He⁺ beside a point charge of −1 at a separation of 2: a lower bound from the local energy, built term by term

An electron moves around two fixed point charges on the z axis: A, of charge 2, at z = −1, and B, of charge −1, at z = 1. Its distances are a from A and b from B. E is the ground-state energy. In atomic units, without the constant Coulomb energy between A and B,
  H = −∇²/2 + V, with V = 1/b − 2/a.
A large variational calculation gives E ≈ −1.50936 (computed), and the continuum starts at 0. The task is to prove a lower bound without a basis set.

The configurations are |a − b| ≤ 2 ≤ a + b. Let c = (a² + b² − 4)/(2ab), the cosine of the angle between the directions to A and B. The lowest state is unique and has no nodes, so it is a function of a and b. With Δ = ∇²,
  |∇a|² = 1, |∇b|² = 1, ∇a·∇b = c, Δa = 2/a, Δb = 2/b.

The local energy of φ = exp(−S) is
  W = Hφ/φ = V + ΔS/2 − |∇S|²/2.
For any state ψ of this form, integration by parts gives ⟨ψ|H − W|ψ⟩ = ∫|∇ψ − ψ∇φ/φ|²/2 ≥ 0, so E ≥ inf W (Barta's inequality). Here S must be finite inside the region. It may have cusps, but no kink across a surface, which would add a delta function to W. W is concave in the coefficients of S, so optimizing them is a convex problem with one constraint for each configuration, and only a few constraints are active. Adding a multiple of f to S changes W at the rate Δf/2 − ∇S·∇f. It can raise the best bound by at most its coefficient times the sum of these rates, weighted by the active constraints' Lagrange multipliers. Limits are for ε → 0⁺. Where W diverges, the constraint is that its leading coefficient is not negative, and the rates are those of that coefficient. The rates use the printed coefficients. Multipliers and optimized values are only computed. The multipliers add up to 1, apart from those where W diverges, and negligible ones are left out. “Proved” means that W ≥ the bound, with its denominators cleared, was verified rigorously for all configurations by Bernstein subdivision. Proved bounds are rounded down, and the gaps and their percentages come from the bounds and E as printed.

Start with S = αa + βb, for which
  W = (α − 2)/a + (β + 1)/b − α²/2 − β²/2 − αβc.
With β = −0.13 and α = 2.01, E ≥ −1.77 is proved, which leaves a gap of 0.26 to the computed E.
At the optimum, the active constraints are:
  (1) a = 1/ε, b = 1/ε + 2 (far away, on the axis, on the side of A): W → −α²/2 − αβ − β²/2, multiplier 0.59
  (2) a = 0.205, b = 1.795 (between A and B, on the side of A): multiplier 0.41
Constraint (2) lies on a = 1 + 0.5ℓ, b = 1 − 0.5ℓ for some ℓ, where
  W = −(α − β)²/2 + 2(α − 2)/(2 + ℓ) + 2(β + 1)/(2 − ℓ).

Each new term comes from a scan of simple ones, with constants sized from the variational wave function. Every candidate in turn is added, with all the coefficients roughly optimized, and one is picked by how much of the gap it closes, with a penalty for a long Δf. The other candidates shown are sampled afterwards, favouring those that gain, but leaving out any that beat it or nearly tie. Pairs of the candidates shown are tried too, though some may be skipped. A pair is kept only if it looks clearly better than those tried that include the term picked and have no tiny coefficient. The search also tries dropping a term that it added earlier, or changing any constant in it. These tries are reported only when they are adopted.

Round 1. About 55 candidates are tried for a term γf, including these:
  f = ab/(10 + a + b), Δf = 2a/(b(10 + a + b)) + 2b/(a(10 + a + b)) + 2c/(10 + a + b) − 2a(2 + c)/(10 + a + b)² − 2b(2 + c)/(10 + a + b)² + 4ab(1 + c)/(10 + a + b)³.
  f = (a − b)⁶, Δf = 12(a − b)⁵/a − 12(a − b)⁵/b + 60(1 − c)(a − b)⁴.
  f = ln(2 + a), Δf = 2/(a(2 + a)) − 1/(2 + a)².
  f = ln(4 + a − b), Δf = 2/(a(4 + a − b)) − 2/(b(4 + a − b)) + 2(c − 1)/(4 + a − b)².
  f = a², Δf = 6. It makes ε²W → −2γ² at a = 1/ε + 2, b = 1/ε, so γ = 0.
  f = ln(3 − a + b), Δf = −2/(a(3 − a + b)) + 2/(b(3 − a + b)) + 2(c − 1)/(3 − a + b)².
  f = ln(2 + a² + b²), Δf = 4(10 + a² + b²)/(2 + a² + b²)².
With all the coefficients optimized again:
  f | rates at (1), (2) | weighted sum | best γ | bound
  ab/(10 + a + b) | −0.94, 0.36 | −0.41 | −0.77 | −1.525
  (a − b)⁶ | 0, 380 | 160 | 0.000081 | −1.752
  ln(2 + a) | 0, 1.1 | 0.45 | 0.48 | −1.576
  ln(4 + a − b) | 0, −0.33 | −0.14 | −0.15 | −1.745
  ln(3 − a + b) | 0, −0.10 | −0.041 | −0.78 | −1.733
  ln(2 + a² + b²) | 0, 2.3 | 0.94 | 0.20 | −1.599
Keep ab/(10 + a + b), so that S = αa + βb + γab/(10 + a + b).
With γ = −0.77, β = −0.061 and α = 2.1284, E ≥ −1.5257 is proved, which leaves a gap of 0.016.
At the optimum, the active constraints are:
  (1) a = 1.06, b = 2.18 (on the side of A): multiplier 0.92
  (2) a = 0.265, b = 1.735 (between A and B, on the side of A): multiplier 0.08
  (3) a = ε, b = 2 + ε (at A): εW → α + γ/6 − 2, multiplier 0.8

Round 2. About 50 candidates are tried for a term δf, including these:
  f = ln(2 + b²), Δf = 6/(2 + b²) − 4b²/(2 + b²)².
  f = a/(a + b), Δf = 2/(a(a + b)) − 2(2 + c)/(a + b)² − 2a/(b(a + b)²) + 4a(1 + c)/(a + b)³.
  f = b²/(5 + b), Δf = 6/(5 + b) − 6b/(5 + b)² + 2b²/(5 + b)³.
  f = (a − b)⁴, Δf = 8(a − b)³/a − 8(a − b)³/b + 24(1 − c)(a − b)².
  f = ln(a² + b²), Δf = 4(4 + a² + b²)/(a² + b²)².
With all the coefficients optimized again:
  f | rates at (1), (2), (3) | weighted sum | best δ | bound
  ln(2 + b²) | −0.22, 1.8, 0 | −0.058 | −0.14 | −1.5199
  a/(a + b) | −0.23, 0.55, 0.5 | 0.23 | 0.026 | −1.5215
  b²/(5 + b) | −0.059, 1.3, 0 | 0.050 | 0.13 | −1.5210
  (a − b)⁴ | 13, 64, −32 | −8.5 | −0.000098 | −1.5250
  ln(a² + b²) | −0.66, 3.5, 0 | −0.33 | −0.022 | −1.5202
Keep ln(2 + b²), so that S = αa + βb + γab/(10 + a + b) + δ ln(2 + b²).
With δ = −0.14, γ = −0.9, β = 0.037 and α = 2.15, E ≥ −1.5202 is proved, which leaves a gap of 0.011.
At the optimum, the active constraints are:
  (1) a = 0.84, b = 1.78 (on the side of A): multiplier 0.56
  (2) a = 1.4, b = 2.8 (on the side of A): multiplier 0.44
  (3) a = ε, b = 2 + ε (at A): εW → α + γ/6 − 2, multiplier 1

Round 3. About 45 candidates are tried for a term ηf, including these:
  f = ln(a² + b²).
  f = (a − b)²/(5 + (a − b)²), Δf = 10(20 − 27a² + 54ab − 27b² + a⁴ − 4a³b + 6a²b² − 4ab³ + b⁴)/(ab(5 + a² − 2ab + b²)³).
  f = (a − b)³, Δf = −6a²/b + 30a + 6b²/a − 30b − 12ac + 12bc.
  f = ln(2.5 + a − b), Δf = 2/(a(2.5 + a − b)) − 2/(b(2.5 + a − b)) + 2(c − 1)/(2.5 + a − b)².
  f = a²/(1 + a), Δf = 6/(1 + a) − 6a/(1 + a)² + 2a²/(1 + a)³.
One more from the sample is left out, because its weighted sum of rates is unreliable.
With all the coefficients optimized again:
  f | rates at (1), (2), (3) | weighted sum | best η | bound
  ln(a² + b²) | 0.35, −1.0, 0 | −0.24 | −0.0087 | −1.5187
  (a − b)²/(5 + (a − b)²) | 0.56, 0.048, −0.25 | 0.085 | 0.091 | −1.5135
  (a − b)³ | −10, −3.3, 12 | 4.9 | 0.0014 | −1.5165
  ln(2.5 + a − b) | −1.5, −0.39, 2 | 0.99 | 0.0070 | −1.5160
  a²/(1 + a) | −0.44, −0.91, 0 | −0.65 | −0.0070 | −1.5166
Keep (a − b)²/(5 + (a − b)²), so that S = αa + βb + γab/(10 + a + b) + δ ln(2 + b²) + η(a − b)²/(5 + (a − b)²).
With η = 0.09, δ = −0.19, γ = −0.99, β = 0.0452 and α = 2.1873, E ≥ −1.5136 is proved, which leaves a gap of 0.0042.
At the optimum, the active constraints are:
  (1) a = 0.59, b = 1.87 (on the side of A): multiplier 0.5
  (2) a = 1.04, b = 2.71 (on the side of A): multiplier 0.43
  (3) a = 1.34, b = 1.28 (on the side of B): multiplier 0.07
  (4) a = ε, b = 2 + ε (at A): εW → α + γ/6 − 20η/81 − 2, multiplier 0.68

Round 4. About 45 candidates are tried for a term ζf, including these:
  f = ln(20 + b²), Δf = 6/(20 + b²) − 4b²/(20 + b²)².
  f = 1/(a² + b²), Δf = −4(8 − a² − b²)/(a² + b²)³.
  f = b/(0.3 + a), Δf = 2/(b(0.3 + a)) − 2b/(a(0.3 + a)²) − 2c/(0.3 + a)² + 2b/(0.3 + a)³.
  f = ln(3 − a + b).
  f = ln(0.3 + a²), Δf = 6/(0.3 + a²) − 4a²/(0.3 + a²)².
  f = (a − b)⁴.
With all the coefficients optimized again:
  f | rates at (1), (2), (3), (4) | weighted sum | best ζ | bound
  ln(20 + b²) | 0.153, −0.199, 0.195, 0 | 0.0046 | 0.059 | −1.5134
  1/(a² + b²) | −0.045, 0.17, 0.14, 0 | 0.060 | 0.0063 | −1.5132
  b/(0.3 + a) | 4.4, 1.3, 1.8, −22 | −12 | −0.000093 | −1.5127
  ln(3 − a + b) | 0.200, −0.0409, 0.782, −0.2 | 0.0012 | no gain (meaning under about 1% of what is left to gain)
  ln(0.3 + a²) | −0.72, −1.8, −2.1, 0 | −1.3 | −0.00086 | −1.5125
  (a − b)⁴ | 30, 4.5, 0.048, −32 | −4.8 | −0.00015 | −1.5131
Keep ln(0.3 + a²), so that S = αa + βb + γab/(10 + a + b) + δ ln(2 + b²) + η(a − b)²/(5 + (a − b)²) + ζ ln(0.3 + a²).
With ζ = −0.0009, η = 0.09, δ = −0.19, γ = −1, β = 0.0463 and α = 2.1889, E ≥ −1.5126 is proved, which leaves a gap of 0.0032.

In all, S = 2.1889a + 0.0463b − ab/(10 + a + b) − 0.19 ln(2 + b²) + 0.09(a − b)²/(5 + (a − b)²) − 0.0009 ln(0.3 + a²)
gives E ≥ −1.5126. The gap is 1.2% of the first one, and 0.21% of the binding energy. Optimized, all the terms give −1.5125, and leaving out one that was added earlier would give:
  without ab/(10 + a + b): −1.572
  without ln(2 + b²): −1.5217
  without (a − b)²/(5 + (a − b)²): −1.5169